Lowest energy at 3/2 flux quanta per cell in a rectangular lattice with plane group pg

A spinless charge in the infinite plane has H = (−i∇ − A)² + V, with

V = −0.1 C₁ − 0.05 C₂ + 0.05 C₃
C₁ = cos x
C₂ = sin x sin y
C₃ = sin 2y

The coordinates are the phases bᵢ·r of the cell's reciprocal basis, so ∇² = ∂x² + 0.5∂y², with energies in units of ħ²b₁²/2m. Reciprocal vectors G = (h, j) have integer entries, and |G|² = h² + 0.5j². Lengths are in units of 1/b₁. The field B = curl A is uniform, and B times the cell's area is 2π × 3/2. Bound the bottom E₀ of the spectrum.

Bounds are rounded outwards (lower ones down, upper ones up) unless marked ≈, and the factors exp(−X/2) and √(1 − exp(−X)) below are rounded up. Percentages come from the printed numbers.

The cell's area is 4π²/√0.5, so B ≈ 0.1688093, and without V the Landau levels are (2n + 1)B. Term by term V ≥ −(0.1×1 + 0.05×1 + 0.05×1) = −0.2, and subdividing the cell proves V ≥ v = −0.157. Hence E₀ ≥ B + v ≥ 0.0118. By the diamagnetic inequality, E₀ is also at least its value with no field, which plane waves put above −0.0061. To mix the two, let K = (−i∇ − A)² ≥ B and write H = 0.8K + (0.2K + V). The bracket is at least the bottom of −0.2∇² + V, which plane waves put above −0.0277. So E₀ ≥ 0.8B − 0.0277 ≥ 0.1073, better than either.

Let P project on the lowest Landau level. It turns a wave exp(iG·r) into exp(−X/2) times a unitary, with X = |G|²/2B. These are the waves of V and V²:

wave | G² | sum of coefficients' sizes ≤ | X | exp(−X/2) ≤
C₁ | 1 | 1 | 2.96 | 0.228
C₂ | 1.5 | 1 | 4.44 | 0.109
C₃ | 2 | 1 | 5.92 | 0.052
C₄ = sin x cos y | 1.5 | 1 | 4.44 | 0.109
C₅ = cos 2y | 2 | 1 | 5.92 | 0.052
C₆ = cos x sin 2y | 3 | 1 | 8.89 | 0.012
C₇ = cos 2x | 4 | 1 | 11.8 | 0.003
C₈ = sin 2x sin y | 4.5 | 1 | 13.3 | 0.002
C₉ = sin x cos 3y | 5.5 | 1 | 16.3 | 0.001
C₁₀ = cos 2x cos 2y | 6 | 1 | 17.8 | 0.001
C₁₁ = cos 4y | 8 | 1 | 23.7 | 0.001

So ‖PVP‖ ≤ 0.1×0.228 + 0.05×0.109 + 0.05×0.052 = 0.03085. Each wave leaks out of the level with amplitude √(1 − exp(−X)), so the squared coupling to higher levels is at most (0.1×0.974 + 0.05×0.995 + 0.05×0.999)² ≤ 0.03885. It's also at most ‖PV²P‖, and
V² = 0.006875 − 0.0025 C₄ − 0.000625 C₅ − 0.01 C₆ + 0.004375 C₇ + 0.005 C₈ + 0.0025 C₉ + 0.000625 C₁₀ − 0.00125 C₁₁
makes that at most 0.006875 + 0.0025×0.109 + 0.000625×0.052 + 0.01×0.012 + 0.004375×0.003 + 0.005×0.002 + 0.0025×0.001 + 0.000625×0.001 + 0.00125×0.001 ≤ 0.00733. The two blocks of H are at least B − 0.03085 ≥ 0.13795 and 3B + v ≥ 0.34942. The 2×2 matrix with that diagonal and squared coupling 0.00733 gives E₀ ≥ 0.1076, the best so far. From above, the level's Gaussian state damps each wave by exp(−X). Centred at (0, 2/3)π, where C₁ ≈ 1.00, C₂ ≈ 0 and C₃ ≈ −0.87, it gives E₀ ≤ 0.1636.

The unitaries for (1, 0) and (0, 1) commute up to exp(±2πi × 2/3), so they reduce to 3×3 clock and shift matrices, times phases exp(iθ₁) and exp(iθ₂). Now let P keep N levels. At each θ, Ritz's method gives an upper bound. Any E < (2N + 1)B + v is a lower one if no eigenvalue falls below it on subtracting [PV²P − (PVP)²]/[(2N + 1)B + v − E] (Schur). The best state's energy is stationary in θ, so a grid of half-spacing δ misses it by at most ½Σ|V(G)|(|h| + |j|)²δ² ≈ 0.250δ², an allowance that the lower bounds include.

N | (2N + 1)B + v | E₀ ≥ | E₀ ≤ | width/(B − E₀) | allowance for θ | time
1 | 0.35 | 0.1181 | 0.1457 | 95% | 9.4×10⁻⁵ | 1.0 s
2 | 0.69 | 0.1340 | 0.1455 | 40% | 9.4×10⁻⁵ | 1.0 s
4 | 1.36 | 0.1390 | 0.1422 | 11% | 1.0×10⁻⁵ | 3.6 s
8 | 2.71 | 0.13981 | 0.14002 | 0.73% | 1.0×10⁻⁵ | 4.5 s
20 | 6.76 | 0.139835 | 0.139847 | 0.041% | 1.0×10⁻⁵ | 11 s

So 0.139835 ≤ E₀ ≤ 0.139847, and the lattice lowers the energy by between 0.028962 and 0.028975. The table's percentages take B − E₀ as 0.028962. The lowest level's upper bound alone finds 80% of the proved 0.028962. At other fields:

flux quanta | B | E₀ | B − E₀
0 | 0 | [−0.0061, −0.0060] | [0.0060, 0.0061]
1 | 0.11254 | [0.0941, 0.0943] | [0.0182, 0.0185]
3/2 | 0.1688093 | [0.139835, 0.139847] | [0.028962, 0.028975]
4 | 0.45016 | [0.3866, 0.3868] | [0.0633, 0.0636]